A particle in an octomino

A · · · B C
D E F G H ·

A to H are unit squares. Bound the lowest eigenvalue λ of the continuum −∇² in the lettered region, with ψ = 0 on its walls. How is the kinetic energy shared between the directions?

Bounds, including the ranges in percent, are rounded outwards (lower ones down, upper ones up). Gaps and those ranges come from the printed bounds.

Enlarging the region lowers λ, so the enclosing 6×2 box gives λ ≥ π²(1/36 + 1/4) ≥ 2.741. Rounding it into a disc of the same area 8 also lowers it (Faber–Krahn), so λ ≥ 2.4048²π/8 ≥ 2.271. Along a wall-to-wall chord of length ℓ, the kinetic energy is at least π²/ℓ² per unit probability. Summed over the axis-parallel chords through a point, 1/ℓ² is 1/25 + 1/4 = 29/100 in D and H; 1/4 + 1/4 = 1/2 in B; 1/25 + 1 = 26/25 in E, F and G; 1/4 + 1 = 5/4 in A and C. So λ ≥ 29π²/100 ≥ 2.862.

The inscribed 5×1 rectangle DEFGH gives λ ≤ 26π²/25 ≤ 10.27. A better trial state mixes the normalized ground states of four rectangles, each extended by zero: u₁ on DEFGH (5×1, level 10.27), u₂ on AD (1×2, level 12.34), u₃ on BC (2×1, level 12.34) and u₄ on BH (1×2, level 12.34). Where they overlap, (∫uᵢuⱼ, ∫∇uᵢ·∇uⱼ) is (0.104, 0.300) for u₁u₂ and u₁u₄; (0.360, 1.78) for u₃u₄. These are rounded to the safe side, and ψ = 10u₁ + 3u₂ + 3u₃ + 5u₄ has ∫ψ² ≥ 170.44 and ∫|∇ψ|² ≤ 1659.02, so λ ≤ 9.734.

Hersch's method gives each shared edge its own number p, and adds p∫ψ² over that edge to the energy on one side and −p∫ψ² on the other, which changes nothing in total. Each square then separates into intervals with these Robin coefficients at their ends (∞ at walls), and λ is at least the lowest square's level. The table gives each interval's two coefficients and its ground state, with rounded constants and coordinates measured within the square, and adds up the exact levels, each rounded down.

square | x ends: ground state | y ends: ground state | level ≥
A | (∞, ∞): sin(πx) | (−1.7, ∞): sinh(1.55(1−y)) | 9.86 − 2.42 = 7.44
B | (∞, 1.7): sin(2.22x) | (0, ∞): cos(πy/2) | 4.94 + 2.46 = 7.40
C | (−1.7, ∞): sinh(1.55(1−x)) | (∞, ∞): sin(πy) | −2.42 + 9.86 = 7.44
D | (∞, 0): sin(πx/2) | (∞, 1.7): sin(2.22y) | 2.46 + 4.94 = 7.40
E | (0, −1.4): cosh(1.54x) | (∞, ∞): sin(πy) | −2.36 + 9.86 = 7.50
F | (1.4, −1.5): cosh(1.51x + 1.7) | (∞, ∞): sin(πy) | −2.27 + 9.86 = 7.59
G | (1.5, −1.6): cosh(1.60x + 1.7) | (∞, ∞): sin(πy) | −2.58 + 9.86 = 7.28
H | (1.6, ∞): sin(2.20(1−x)) | (∞, 0): sin(πy/2) | 4.83 + 2.46 = 7.29

Hence λ ≥ 7.28, set by G. Subdividing tightens this. Each row below uses the optimal p on its grid for the lower bound, and Rayleigh–Ritz with piecewise biquadratic functions for the upper one. Graded parts grow as 1:3:5:… from both ends.

parts per side | numbers p | functions | lower | upper | gap/upper | time
1 | 7 | 15 | 7.36 | 8.85 | 17% | 9 ms
2 equal | 46 | 93 | 7.88 | 8.71 | 9.5% | 20 ms
4 equal | 220 | 441 | 8.25 | 8.63 | 4.4% | 30 ms
8 equal | 952 | 1905 | 8.43 | 8.61 | 2.1% | 0.1 s
8 graded | 952 | 1905 | 8.502 | 8.588 | 1.0% | 0.1 s
16 graded | 3952 | 7905 | 8.560 | 8.585 | 0.29% | 0.5 s

The certificate's 7.28 closes 77% of the gap between the chords' 2.862 and the upper bound 8.585.

Let T be the ground state's kinetic energy along the x axis. Multiplying that term by t is the same as dividing lengths along the axis by √t, and the new level is at most 8.585 + (t − 1)T.

t | lower | upper | hence
0.25 | 4.04 | 4.51 | T ≤ 6.06
0.64 | 6.900 | 6.930 | T ≤ 4.69
0.81 | 7.738 | 7.776 | T ≤ 4.46
1.21 | 9.263 | 9.304 | T ≥ 3.22
1.44 | 9.786 | 9.816 | T ≥ 2.72
4 | 11.284 | 11.291 | T ≥ 0.899

With 8.560 ≤ λ ≤ 8.585, T is 37% to 53% of λ along x (the best trial state has 45.3%).